Testing six moments of two qubits

X, Y, Z are Pauli matrices. Does any state have these means?
  (a) ⟨Z₁⟩ = −0.3, ⟨Z₂⟩ = −0.2, ⟨X₁X₂⟩ = 1, ⟨X₁Z₂⟩ = 0, ⟨Z₁X₂⟩ = 0.2, ⟨Z₁Z₂⟩ = −0.8
  (b) ⟨Z₁⟩ = 0.8, ⟨Z₂⟩ = 0.2, ⟨X₁X₂⟩ = 0.6, ⟨X₁Z₂⟩ = 0, ⟨Z₁X₂⟩ = 0.8, ⟨Z₁Z₂⟩ = 0
  (c) ⟨Z₁⟩ = 0, ⟨Z₂⟩ = 0, ⟨X₁X₂⟩ = −0.6, ⟨X₁Z₂⟩ = 0.8, ⟨Z₁X₂⟩ = −0.6, ⟨Z₁Z₂⟩ = −0.6
  (d) ⟨Z₁⟩ = 0, ⟨Z₂⟩ = −0.6, ⟨X₁X₂⟩ = −0.8, ⟨X₁Z₂⟩ = −0.6, ⟨Z₁X₂⟩ = −0.1, ⟨Z₁Z₂⟩ = −0.2

(a) For A = x₁·Z₁ + x₂·X₂ + x₃·iY₁X₂ + x₄·iY₂ + x₅·iZ₁Y₂ with real x, every state has ⟨A†A⟩ = xᵀMx ≥ 0. Here Mᵢⱼ is the real part of ⟨Oᵢ†Oⱼ⟩, for the operators O in A:
  M₁₁ = 1; M₁₂ = ⟨Z₁X₂⟩; M₁₃ = ⟨X₁X₂⟩; M₁₄ = 0; M₁₅ = 0
  M₂₂ = 1; M₂₃ = 0; M₂₄ = −⟨Z₂⟩; M₂₅ = −⟨Z₁Z₂⟩
  M₃₃ = 1; M₃₄ = 0; M₃₅ = −⟨X₁Z₂⟩
  M₄₄ = 1; M₄₅ = ⟨Z₁⟩
  M₅₅ = 1
With the given numbers, M = [[1, 0.2, 1, 0, 0], [0.2, 1, 0, 0.2, 0.8], [1, 0, 1, 0, 0], [0, 0.2, 0, 1, −0.3], [0, 0.8, 0, −0.3, 1]]. No principal 2 × 2 minor is negative. Completing squares,
  10xᵀMx = 10(x₁ + x₃)² + (1/10)(2x₂ + 10x₄ − 3x₅)² + (1/910)(86x₂ + 91x₅)² + (2/6097)(91x₁ + 67x₂)² − (182/67)x₁².

The squared forms are independent, so a negative coefficient makes xᵀMx negative for some x, and no state has these means. For example, A = 2Z₁ − X₂ − 2iY₁X₂ + iY₂ + iZ₁Y₂ demands 11 − 4⟨Z₁X₂⟩ − 8⟨X₁X₂⟩ + 2⟨Z₂⟩ + 2⟨Z₁Z₂⟩ + 4⟨X₁Z₂⟩ + 2⟨Z₁⟩ ≥ 0, but 11 − 4·0.2 − 8 + 2·(−0.2) + 2·(−0.8) + 2·(−0.3) = −0.4.

(b) With the given numbers, M = [[1, 0.8, 0.6, 0, 0], [0.8, 1, 0, −0.2, 0], [0.6, 0, 1, 0, 0], [0, −0.2, 0, 1, 0.8], [0, 0, 0, 0.8, 1]]. Completing squares,
  5xᵀMx = (1/5)(3x₁ + 5x₃)² + (1/5)(4x₁ + 5x₂)² + (1/5)(4x₄ + 5x₅)² + (1/45)(−5x₂ + 9x₄)² − (5/9)x₂².

No state has these means: A = 2Z₁ − 2X₂ − iY₁X₂ − iY₂ + iZ₁Y₂ demands 11 − 8⟨Z₁X₂⟩ − 4⟨X₁X₂⟩ − 4⟨Z₂⟩ + 4⟨Z₁Z₂⟩ + 2⟨X₁Z₂⟩ − 2⟨Z₁⟩ ≥ 0, but 11 − 8·0.8 − 4·0.6 − 4·0.2 − 2·0.8 = −0.2.

(c) With the given numbers, M = [[1, −0.6, −0.6, 0, 0], [−0.6, 1, 0, 0, 0.6], [−0.6, 0, 1, 0, −0.8], [0, 0, 0, 1, 0], [0, 0.6, −0.8, 0, 1]]. Completing squares,
  5xᵀMx = 5x₄² + (1/5)(5x₁ − 3x₂ − 3x₃)² + (1/5)(3x₂ − 4x₃ + 5x₅)² + (1/35)(7x₂ + 3x₃)² − (9/35)x₃².

No state has these means: A = Z₁ − X₂ + 3iY₁X₂ + 3iZ₁Y₂ demands 20 − 2⟨Z₁X₂⟩ + 6⟨X₁X₂⟩ + 6⟨Z₁Z₂⟩ − 18⟨X₁Z₂⟩ ≥ 0, but 20 − 2·(−0.6) + 6·(−0.6) + 6·(−0.6) − 18·0.8 = −0.4.

(d) With the given numbers, M = [[1, −0.1, −0.8, 0, 0], [−0.1, 1, 0, 0.6, 0.2], [−0.8, 0, 1, 0, 0.6], [0, 0.6, 0, 1, 0], [0, 0.2, 0.6, 0, 1]]. Completing squares,
  10xᵀMx = (2/5)(3x₂ + 5x₄)² + (2/5)(−4x₁ + 5x₃ + 3x₅)² + (1/40)(12x₁ + 5x₂ + 16x₅)² + (1/9240)(−100x₁ + 231x₂)² − (250/231)x₁².

No state has these means: A = 2Z₁ + X₂ + 3iY₁X₂ − iY₂ − 2iZ₁Y₂ demands 19 + 4⟨Z₁X₂⟩ + 12⟨X₁X₂⟩ + 2⟨Z₂⟩ + 4⟨Z₁Z₂⟩ + 12⟨X₁Z₂⟩ + 4⟨Z₁⟩ ≥ 0, but 19 + 4·(−0.1) + 12·(−0.8) + 2·(−0.6) + 4·(−0.2) + 12·(−0.6) = −0.2.